A particle in a floor plan of 14 rectangles

· · A · · ·
B C D E F G
H I J K · ·
L M N · · ·

The columns are 2, 4, 2, 4, 1 and 2 wide, and the rows, from the top, 1, 4, 1 and 4 high. Bound the lowest eigenvalue λ of the continuum −∇² in the lettered region, with ψ = 0 on its walls. How is the kinetic energy shared between the directions?

Bounds, including the ranges in percent, are rounded outwards (lower ones down, upper ones up). Gaps and those ranges come from the printed bounds.

Enlarging the region lowers λ, so the enclosing 15×10 box gives λ ≥ π²(1/225 + 1/100) ≥ 0.1425. Rounding it into a disc of the same area 106 also lowers it (Faber–Krahn), so λ ≥ 2.4048²π/106 ≥ 0.1713. Along a wall-to-wall chord of length ℓ, the kinetic energy is at least π²/ℓ² per unit probability. Summed over the axis-parallel chords through a point, 1/ℓ² is 1/225 + 1/100 = 13/900 in D; 1/225 + 1/81 = 34/2025 in B and C; 1/144 + 1/100 = 61/3600 in J; 1/144 + 1/81 = 25/1296 in H and I; 1/100 + 1/64 = 41/1600 in N; 1/81 + 1/64 = 145/5184 in L and M; and no less in A, E, F, G and K. So λ ≥ 13π²/900 ≥ 0.1425.

The inscribed 8×9 rectangle BCDHIJLMN gives λ ≤ 145π²/5184 ≤ 0.2761. A better trial state mixes the normalized ground states of two rectangles, each extended by zero: u₁ on BCDHIJLMN (8×9, level 0.2761) and u₂ on BCDEHIJK (12×5, level 0.4634). Where they overlap, (∫uᵢuⱼ, ∫∇uᵢ·∇uⱼ) is (0.547, 0.105) for u₁u₂. These are rounded to the safe side, and ψ = 5u₁ + u₂ has ∫ψ² ≥ 31.47 and ∫|∇ψ|² ≤ 8.4159, so λ ≤ 0.2675.

Hersch's method gives each shared edge its own number p, and adds p∫ψ² over that edge to the energy on one side and −p∫ψ² on the other, which changes nothing in total. Each rectangle then separates into intervals with these Robin coefficients at their ends (∞ at walls), and λ is at least the lowest rectangle's level. The table gives each interval's two coefficients and its ground state, with rounded constants and coordinates measured within the rectangle, and adds up the exact levels, each rounded down.

rectangle | x ends: ground state | y ends: ground state | level ≥
A | (∞, ∞): sin(πx/2) | (−1.65, ∞): sinh(1.49(1−y)) | 2.4674 − 2.2222 = 0.2452
B | (∞, −0.41): sin(0.361x) | (−0.07, ∞): sin(0.342(4−y)) | 0.1302 + 0.1171 = 0.2473
C | (0.41, 0.1): cos(0.309x − 0.92) | (−0.02, ∞): sin(0.380(4−y)) | 0.0956 + 0.1440 = 0.2396
D | (−0.1, 0.35): cos(0.277x + 0.35) | (0.12, 1.65): sin(0.405(4−y) + 0.24) | 0.0769 + 0.1637 = 0.2406
E | (−0.35, 0.64): sinh(0.335(4−x) + 0.58) | (0.65, ∞): sin(0.599(4−y)) | −0.1125 + 0.3590 = 0.2465
F | (−0.64, 0.72): sinh(0.609(1−x) + 1.2) | (∞, ∞): sin(πy/4) | −0.3712 + 0.6168 = 0.2456
G | (−0.72, ∞): sinh(0.600(2−x)) | (∞, ∞): sin(πy/4) | −0.3605 + 0.6168 = 0.2563
H | (∞, −0.42): sin(0.341x) | (0.07, 0.07): cos(0.372y − 0.19) | 0.1162 + 0.1383 = 0.2545
I | (0.42, 0.21): cos(0.352x − 0.87) | (0.1, 0.02): cos(0.342y − 0.28) | 0.1242 + 0.1172 = 0.2414
J | (−0.21, 0.85): sin(0.314(2−x) + 0.35) | (0.31, −0.12): cos(0.379y − 0.69) | 0.0983 + 0.1436 = 0.2419
K | (−0.85, ∞): sinh(0.848(4−x)) | (∞, −0.65): sin(0.990y) | −0.7193 + 0.9794 = 0.2601
L | (∞, −0.41): sin(0.361x) | (∞, −0.07): sin(0.342y) | 0.1302 + 0.1171 = 0.2473
M | (0.41, 0.29): cos(0.373x − 0.83) | (∞, −0.1): sin(0.316y) | 0.1392 + 0.0999 = 0.2391
N | (−0.29, ∞): sin(0.538(2−x)) | (∞, −0.31): sinh(0.217y) | 0.2898 − 0.0473 = 0.2425

Hence λ ≥ 0.2391, set by M. Subdividing tightens this. Each row below uses the optimal p on its grid for the lower bound, and Rayleigh–Ritz with piecewise biquadratic functions for the upper one. Graded parts grow as 1:3:5:… from both ends.

parts per side | numbers p | functions | lower | upper | gap/upper | time
1 | 18 | 37 | 0.2411 | 0.2508 | 3.9% | 9 ms
2 equal | 92 | 185 | 0.2441 | 0.2491 | 2.0% | 20 ms
4 equal | 408 | 817 | 0.2463 | 0.2487 | 0.97% | 50 ms
8 equal | 1712 | 3425 | 0.24745 | 0.24845 | 0.40% | 0.2 s
8 graded | 1712 | 3425 | 0.24787 | 0.24836 | 0.20% | 0.2 s
16 graded | 7008 | 14017 | 0.24820 | 0.24834 | 0.056% | 1.1 s

The certificate's 0.2391 closes 88% of the gap between Faber–Krahn's 0.1713 and the upper bound 0.24834.

Let T be the ground state's kinetic energy along the x axis. Multiplying that term by t is the same as dividing lengths along the axis by √t, and the new level is at most 0.24834 + (t − 1)T.

t | lower | upper | hence
0.25 | 0.15520 | 0.15529 | T ≤ 0.125
0.64 | 0.20561 | 0.20578 | T ≤ 0.119
0.81 | 0.22613 | 0.22633 | T ≤ 0.117
1.21 | 0.27128 | 0.27157 | T ≥ 0.109
1.44 | 0.29537 | 0.29571 | T ≥ 0.106
4 | 0.49776 | 0.49856 | T ≥ 0.0831

With 0.24820 ≤ λ ≤ 0.24834, T is 43% to 48% of λ along x (the best trial state has 45.6%).